(A + E)⊗e pseudo-Jahn–Teller model with anharmonicity: lowest level of a sector

A level |s⟩ (σz = −1) and two degenerate levels |i⟩ (σz = +1) are mixed by two degenerate vibrations aᵢ. Their number of quanta, N = Σaᵢ†aᵢ, has no cut-off, and in units of one quantum
H = N + 0.25σz + 0.1N(N − 1) + 0.6Σᵢ(|s⟩⟨i| + |i⟩⟨s|)(aᵢ + aᵢ†).
Enclose the lowest energy E among the states that H connects to |s⟩ with no quanta.

Bounds are rounded outwards (lower ones down, upper ones up). Gaps, misses and percentage errors come from the printed numbers.

Rotations and reflections leave one state for each N: (Σaᵢ†²)ʲ on the starting state for N = 2j, and Σaᵢ†|i⟩⟨s| on that for N = 2j+1. Raising an |s⟩ state gives Σaᵢaᵢ† = N + 2 as the squared norm, and lowering it gives N. In this chain d(n) = ⟨n|H|n⟩ and β(n) = ⟨n−1|H|n⟩², counting sites from 0.
d(2j) = 2j − 0.25 + 0.1(2j)(2j−1) = 0.4j² + 1.8j − 0.25, β(2j) = 0.36(2j).
d(2j+1) = (2j+1) + 0.25 + 0.1(2j+1)(2j) = 0.4j² + 2.2j + 1.25, β(2j+1) = 0.36(2j+2).
Thus d = −0.25, 1.25, 1.95, 3.85, 4.95, 7.25, 8.75, 11.45, … and β = 0, 0.72, 0.72, 1.44, 1.44, 2.16, 2.16, 2.88, ….

For any weight q > 0, a link can lower the energy by at most qψ(n)² + (β/q)ψ(n−1)², by a completed square. So H ≥ diag R, with R(n) = d(n) − q(n) − β(n+1)/q(n+1) and q(0) = 0. The weights q(2j) = 2j and q(2j+1) = 0.8(2j+2) give
R(2j) = 0.4j² + 1.8j − 0.25 − 2j − 0.45 = 0.4j² − 0.2j − 0.7,
R(2j+1) = 0.4j² + 2.2j + 1.25 − 0.8(2j+2) − 0.36 = 0.4j² + 0.6j − 0.71.
So R = −0.7, −0.71, −0.5, 0.29, 0.5, … and E ≥ R(1) = −0.71.

Now keep sites 0 to 4 exact. For the tail, q(2j) = 2j and q(2j+1) = 2j+2 give
R(2j) = 0.4j² + 1.8j − 0.25 − 2j − 0.36 = 0.4j² − 0.2j − 0.61,
R(2j+1) = 0.4j² + 2.2j + 1.25 − (2j+2) − 0.36 = 0.4j² + 0.2j − 1.11.
Beyond site 4, R(n) ≥ R(5) = 0.89 ≥ x = −0.693, so there the pivots of H − x, eliminated inwards by p(n) = d(n) − x − β(n+1)/p(n+1), are at least q(n). From q(5) = 6, rounding down:
p(4): 5.643 − 2.16/6 → 5.283
p(3): 4.543 − 1.44/5.283 → 4.27
p(2): 2.643 − 1.44/4.27 → 2.305
p(1): 1.943 − 0.72/2.305 → 1.63
p(0): 0.443 − 0.72/1.63 → 0.001
All are positive, so E ≥ −0.693. The state ψ = (20, −10, 4, −1) has Σψ² = 517 and Σdψ² = −100 + 125 + 31.2 + 3.85 = 60.05, and the links subtract 2(200√0.72 + 40√0.72 + 4√1.44) ≥ 416.89, so ⟨H⟩ ≤ (60.05 − 416.89)/517 ≤ −0.69.

The coupling lowers the level by S = d(0) − E ≈ 0.442. Each row is a separate certificate, whose pivots keep more digits than the worked ones.
last site kept | lower (pivots) | upper (chain cut there) | gap/S | time
1 | −0.703 | −0.632 | 0.16 | 3 ms
2 | −0.6926 | −0.6836 | 0.020 | 3 ms
3 | −0.69207 | −0.69130 | 0.0017 | 3 ms
4 | −0.691869 | −0.691829 | 9.0e-5 | 3 ms
5 | −0.6918597 | −0.6918582 | 3.4e-6 | 4 ms
6 | −0.691859131 | −0.691859094 | 8.4e-8 | 6 ms

The bound −0.71 misses by 4.1% of S, of which 87% is ⟨R⟩ − R(1) and 13% the dropped squares. Uncertified, ⟨N⟩ ≈ 0.270 and ⟨σz⟩ ≈ −0.582.

Second-order perturbation theory about site 0 gives −0.25 − 0.72/1.5 ≈ −0.7300, which is too low by 8.6% of S. Fourth order adds (0.72/1.5²)(0.72/1.5 − 0.72/2.2) ≈ 0.0489, and the sum, −0.6811, is too high by 2.4% of S.

With the couplings scaled by λ, new round weights, and the miss and S taken from each row's upper bound:
λ | bound from the least R | E | its miss/S
0.25 | −0.280000 | [−0.279813, −0.279812] | 0.63%
0.5 | −0.37000 | [−0.36716, −0.36715] | 2.4%
1.5 | −1.330 | [−1.176, −1.175] | 17%
2 | −1.950 | [−1.785, −1.784] | 11%
3 | −3.642 | [−3.306, −3.305] | 11%